The transverse-field Ising model on a pair of 5-rings joined through a linking site, at Γ = 3

With Pauli matrices on 11 sites, H = C − Γ Σ Xᵢ and C = Σ J ZᵢZⱼ over 12 bonds:
J = 1 on 2–3, 3–4, 4–5, 6–7, 6–10, 6–11, 7–8, 8–9, 9–10
J = −1 on 1–2, 1–5, 1–11
Bound the lowest energy E₀.

Bounds are rounded outwards (lower ones down, upper ones up), and the values g(b) are rounded down before they are summed. Errors come from the printed bounds.

C is least, −8, in 50 configurations, such as {3,6,8} down, which frustrates 4–5, 9–10. So −8 − 11×3 = −41 ≤ E₀ ≤ −33, the energy with every X = 1. Give each site half of its bonds' energy, of size at most ½Σ|J|. Xᵢ anticommutes with that, so E₀ ≥ −9×√(3² + 1²) − 2×√(3² + 1.5²) ≥ −35.169.

No off-diagonal element is positive, so E₀ ≥ min Hψ/ψ over configurations, for any ψ > 0 (Barta). Take ψ = r^(C/2) with r = 0.854. If flipping site i raises C by 2bᵢ, then Hψ/ψ = Σ g(bᵢ) with g(b) = −b/2 − 3×0.854ᵇ, which is at least −3.369 at b = 3, −3.188 at 2, −3.062 at 1, −3 at 0, −3.013 at −1, −3.114 at −2, −3.317 at −3. The worst configuration at each value of C:
C | configurations | down spins of the worst | Hψ/ψ
−8 | 50 | {3,6,8} | 2g(3) + 5g(2) + 4g(0) ≥ −34.678
−6 | 100 | {1,2,4,6,8} | g(3) + 5g(2) + 4g(0) + g(−1) ≥ −34.322
−4 | 250 | {3,6} | 2g(3) + 3g(2) + 4g(0) + 2g(−2) ≥ −34.53
−2 | 400 | {3,8} | g(3) + 3g(2) + 5g(0) + g(−2) + g(−3) ≥ −34.364
0 | 420 | {2…6,8} | g(3) + 3g(2) + 2g(0) + g(−1) + 4g(−2) ≥ −34.402
2 | 440 | {3} | g(3) + 2g(2) + 3g(0) + 4g(−2) + g(−3) ≥ −34.518
4 | 260 | {1,2,4} | 3g(2) + g(0) + g(−1) + 5g(−2) + g(−3) ≥ −34.464
6 | 80 | {} | g(3) + 3g(0) + 6g(−2) + g(−3) ≥ −34.37
8 | 42 | {1,3} | g(2) + 2g(0) + 6g(−2) + 2g(−3) ≥ −34.506
10 | 4 | {2,3,4,5} | g(0) + g(−1) + 8g(−2) + g(−3) ≥ −34.242
12 | 2 | {1} | 9g(−2) + 2g(−3) ≥ −34.66
So Barta's bound is E₀ ≥ −34.678.

The eigenvector certifies −34.00423 ≤ E₀ ≤ −34.00422. It has mean X ≈ 0.97, and weight ≈ 0.084 on the 50 minima of C. Optimized Barta and Rayleigh bounds, with sizes counted after symmetry, and errors from that upper end relative to the 1.00422 that it gains below −33:
  log ψ ∝ C (1 parameter): −34.672 (66%) and −33.9979 (0.63%)
  a weight per bond (8 parameters): −34.610 (60%) and −33.9980 (0.62%)
  + ZᵢZⱼ at distance 2 (17 parameters, 0.1 s): −34.077 (7.2%) and −34.00409 (0.013%)
  + all ZᵢZⱼ (27 parameters, 0.2 s): −34.035 (3.1%) and −34.00420 (<0.01%)
  + any function of each bᵢ (29 parameters, 0.1 s): −34.015 (1.1%) and −34.00421 (<0.01%)
Minimizing ⟨H⟩ subject only to ⟨O†O⟩ ≥ 0 needs no enumeration. It gives −34.023 (1.9%; 88 moments) with O spanned by 1 and single Paulis, −34.023 (1.9%; 163 moments) with bond ZZ too and −34.00433 (0.011%; 821 moments, 0.6 s) with all bond strings.

The two simple lower bounds at other fields, each retuned, with wC shared out among the sites and the rest bounded by C's minimum:
Γ | w | anticommutation ≥ | r | Barta ≥ | E₀ ≤
0.25 | 0.2 | −10.07 | 0.41 | −9.25 | −9.01
1 | 0.8 | −16.25 | 0.669 | −14.84 | −13.91
10 | 1 | −110.68 | 0.9518 | −110.55 | −110.30